The third gap of the optical superlattice 8 cos 2x + 8 cos 4x

An atom on the infinite line has H = −d²/dx² + V with V = 8 cos 2x + 8 cos 4x, of period π, in recoil units. Bound the gap between bands 3 and 4.

Bounds are rounded outwards (lower ones down, upper ones up). Percentages, and bounds on the gap for this V, come from the printed numbers.

V is even, so by Floquet theory gap n lies between the levels aₙ and bₙ that grow out of cos nx and sin nx. Here they are a₃ and b₃, of antiperiod π. Subdividing the period proves V ≥ v = −9.01, against −16 from the amplitudes alone.

a₃ is the second level among cos x, cos 3x, cos 5x, …, where
V cos x = 4 cos x + 8 cos 3x + 4 cos 5x
V cos 3x = 8 cos x + 4 cos 5x + 4 cos 7x
V cos 5x = 4 cos x + 4 cos 3x + 4 cos 7x + 4 cos 9x
Twice the mean of f(H − E)g, for f and g up to cos 5x, is the matrix

  [5 − E, 8, 4]
  [8, 9 − E, 4]
  [4, 4, 25 − E]

At E = 12.7 its pivots in Gaussian elimination (exact in sign) are −7.70, 4.61 and −0.0458. As two are negative, min–max gives a₃ < 12.7. On the omitted waves H − E ≥ q² + v − E, where q ≥ 7 is the wave number. So the Schur complement is at least the matrix minus Σ uuᵀ/(q² + v − E), with u each wave's column of couplings. For the lower bound take E = 12.58:

omitted | u | denominator
cos 7x | (0, 4, 4) | 49 − 9.01 − 12.58 = 27.41
cos 9x | (0, 0, 4) | 81 − 9.01 − 12.58 = 59.41

The entries that change are
(2, 2): −3.58 − 16/27.41 ≈ −4.16373
(2, 3): 4 − 16/27.41 ≈ 3.41627
(3, 3): 12.42 − 16/27.41 − 16/59.41 ≈ 11.56696

The pivots become −7.58, 4.28 and 0.0460. As only one is negative, a₃ ≥ 12.58.

b₃ is the second level among sin x, sin 3x, sin 5x, …, where
V sin x = −4 sin x + 4 sin 5x
V sin 3x = 4 sin 5x + 4 sin 7x
V sin 5x = 4 sin x + 4 sin 3x + 4 sin 7x + 4 sin 9x
Up to sin 5x the matrix is

  [−3 − E, 0, 4]
  [0, 9 − E, 4]
  [4, 4, 25 − E]

At E = 8.13 its pivots are −11.1, 0.870 and −0.0832. As two are negative, b₃ < 8.13. For the lower bound take E = 7.81:

omitted | u | denominator
sin 7x | (0, 4, 4) | 49 − 9.01 − 7.81 = 32.18
sin 9x | (0, 0, 4) | 81 − 9.01 − 7.81 = 64.18

The entries that change are
(2, 2): 1.19 − 16/32.18 ≈ 0.6928
(2, 3): 4 − 16/32.18 ≈ 3.5028
(3, 3): 17.19 − 16/32.18 − 16/64.18 ≈ 16.4435

The pivots become −10.8, 0.693 and 0.213. As only one is negative, b₃ ≥ 7.81.

So 4.45 ≤ a₃ − b₃ ≤ 4.89. With other numbers of waves in each sector:

waves | b₃ | a₃ | uncertainty/gap | time
2 | [7.0, 9.1] | [9.8, 15.3] | 161% | 8 ms
3 | [7.81, 8.13] | [12.58, 12.70] | 9.3% | 8 ms
4 | [7.874, 7.894] | [12.593, 12.647] | 1.6% | 2 ms
5 | [7.87707, 7.87771] | [12.600881, 12.600978] | 0.016% | 7 ms
6 | [7.877119, 7.877151] | [12.600880, 12.600957] | 0.0023% | 2 ms
7 | [7.87712107, 7.87712134] | [12.60088476, 12.60088480] | 6.6×10⁻⁶% | 8 ms

The gap therefore lies in [4.72376342, 4.72376373].

Perturbatively, a₃ − b₃ is about twice the amplitude for scattering from wave number −3 to 3. Keeping only forward steps:
−3 → −1 → 1 → 3: 4×4×4/(8×8) ≈ 1.00
−3 → −1 → 3: 4×4/8 ≈ 2.00
−3 → 1 → 3: 4×4/8 ≈ 2.00
Twice their sum is about 10.0, which is 2.12 times the true value.

Changing one amplitude:

amplitude of cos 4x | a₃ − b₃
−8 | [−4.57, −4.56]
0 | [1.40, 1.41]
4 | [3.62, 3.63]
8 | [4.72, 4.73]
16 | [4.19, 4.20]
24 | [2.57, 2.58]

The change of sign proves that gap 3 closes for some amplitude between −8 and 0.